21 + 10 unequal charges on the sphere S² with the inverse-cube repulsion 1/r³

31 classical particles lie on the unit sphere in ℝ³: 21 of kind A with charge q = 1 and 10 of kind B with charge q = 10. A pair at chord distance r has the energy qq′ times 1/r³. Enclose the lowest total energy E₀.

Bounds are rounded outwards (lower ones down, upper ones up). Unless stated otherwise, gaps come from the printed bounds, and shares of the gap are rounded so that they add up.

With t = x·y = 1 − r²/2, two unit charges have f(t) = 1/(2 − 2t)^(3/2). The zonal polynomials of S² are P₁ = t, P₂ = (3t² − 1)/2, P₃ = (5t³ − 3t)/2, P₄ = (35t⁴ − 30t² + 3)/8, … By the addition theorem, Σ_ij z_i z_j P_k(t_ij) ≥ 0 for any weights z.

First take z = q. Then any h = Σ c_k P_k ≤ f with c₁, c₂, … ≥ 0 gives E₀ ≥ [14641c₀ − 1021h(1)]/2, as Σq = 121 and Σq² = 1021. That is the Delsarte–Yudin problem for M = 14641/1021 ≈ 14.34 equal particles. If their low multipoles vanished, a particle's partners would have Σ t^j = M⟨t^j⟩ − 1, with the uniform average ⟨t^j⟩, that is −1, 3.78, −1, 1.868, −1, 1.0486, … The best h of degree m touches f at the nodes t of their Gauss or Radau rule, with weights w, and proves 510.5 Σ w f. The table uses the unrounded t and w.
m | t (w) | f(t) | lower bound
1 | −0.075 (13.34) | 0.3172 | 2160
2 | −1 (3.27), 0.225 (10.07) | 0.1250, 0.5185 | 2874
3 | −0.624 (6.39), 0.431 (6.94) | 0.1708, 0.8232 | 3476
4 | −1 (1.34), −0.395 (6.37), 0.507 (5.63) | 0.1250, 0.2147, 1.021 | 3718
5 | −0.848 (2.77), −0.248 (5.49), 0.534 (5.08) | 0.1407, 0.2536, 1.112 | 3792

A single h touches f at the same t for all pairs, whatever their charges. Instead give pairs of the kinds a and b their own h_ab = c_ab + Σ G_k[a, b] P_k ≤ f. If the matrices G_k are positive semidefinite, each multipole term T_k = ½ Σ_ij q_i q_j G_k[a_i, a_j] P_k(t_ij) is nonnegative, and E is a constant plus Σ_pairs qq′(f − h_ab) + Σ T_k. A certificate of degree 4, checked in interval arithmetic, is
h_AA = 0.8638 + 2.335 P₁ + 2.497 P₂ + 2.288 P₃ + 1.386 P₄
h_AB = 0.8779 + 1.702 P₁ + 1.557 P₂ + 1.06 P₃ + 0.452 P₄
h_BB = 0.7539 + 1.241 P₁ + 0.971 P₂ + 0.507 P₃ + 0.148 P₄
The G_k pass an exact positivity test, with determinants 0.00093, 0.00034, 0.036, 0.00082. The constant is qq′c_ab for each pair, less ½q² Σ_k G_k[a, a] for each particle:
E₀ ≥ 210 × 0.8638 + 2100 × 0.8779 + 4500 × 0.7539 − 10.5 × 8.506 − 500 × 2.867 = 3894.725.

Semidefinite programs give the best certificates. The middle columns are the dual optimum's nearest shell with at least 0.05 partners, as t (partners), and are uncertified.
degree | A around A | A around B | B around B | lower bound | seconds
1 | 0.05 (20) | −0.024 (21) | −0.104 (9) | 2167 | 0.08
2 | 0.396 (13.61) | 0.297 (16.19) | 0.181 (6.78) | 2900 | 0.1
4 | 0.746 (10.29) | 0.614 (7.41) | 0.431 (4.25) | 3901 | 0.2
7 | 0.873 (3.4) | 0.711 (6.36) | 0.426 (3.97) | 4279 | 0.3
10 | 0.883 (1.63) | 0.742 (6.26) | 0.463 (2.45) | 4367.9 | 0.5
16 | 0.879 (1.53) | 0.747 (6.12) | 0.481 (2.02) | 4379.4 | 1.0
24 | 0.879 (1.52) | 0.747 (6.12) | 0.481 (2) | 4379.5 | 1.8

The best of 800 numerical descents (point group C1) has its nearest pairs in these ranges (up to four in a row).
pairs | t (partners) | energy of all such pairs
A around A | 0.9 to 0.84 (1.81), 0.69 to 0.04 (8.95), −0.06 to −0.54 (4), −0.61 to −0.97 (5.24) | 260.604
A around B | 0.78 to 0.69 (5.6), 0.5 to 0.25 (2.4), 0.05 to −1 (13) | 2082.379
B around B | 0.52 to 0.39 (2.4), 0.27 to 0.15 (2.4), −0.27 to −0.38 (1), −0.44 (0.2) | 2061.621
So 4379.5 ≤ E₀ ≤ 4404.7. Relative to the upper bound, the gap is 14% with a single h of degree 5, and with matrices 51% at degree 1, 34% at 2, 11% at 4, 2.9% at 7, 0.84% at 10, 0.57% at 16 and 0.57% at 24.

From unrounded values, the last gap comes from f − h on AB pairs (20%), T₁ (12%), T₇ (10%), T₄ (8%) and other terms, each no larger (50% in all). In the degree-24 certificate, the top eigenvectors of G₁, G₂, …, times the charges, weight a B 5.43, 4.44, 3.43, 2.44, 1.49, 0.6, −0.21, −0.88 times as much as an A, against the charge ratio 10.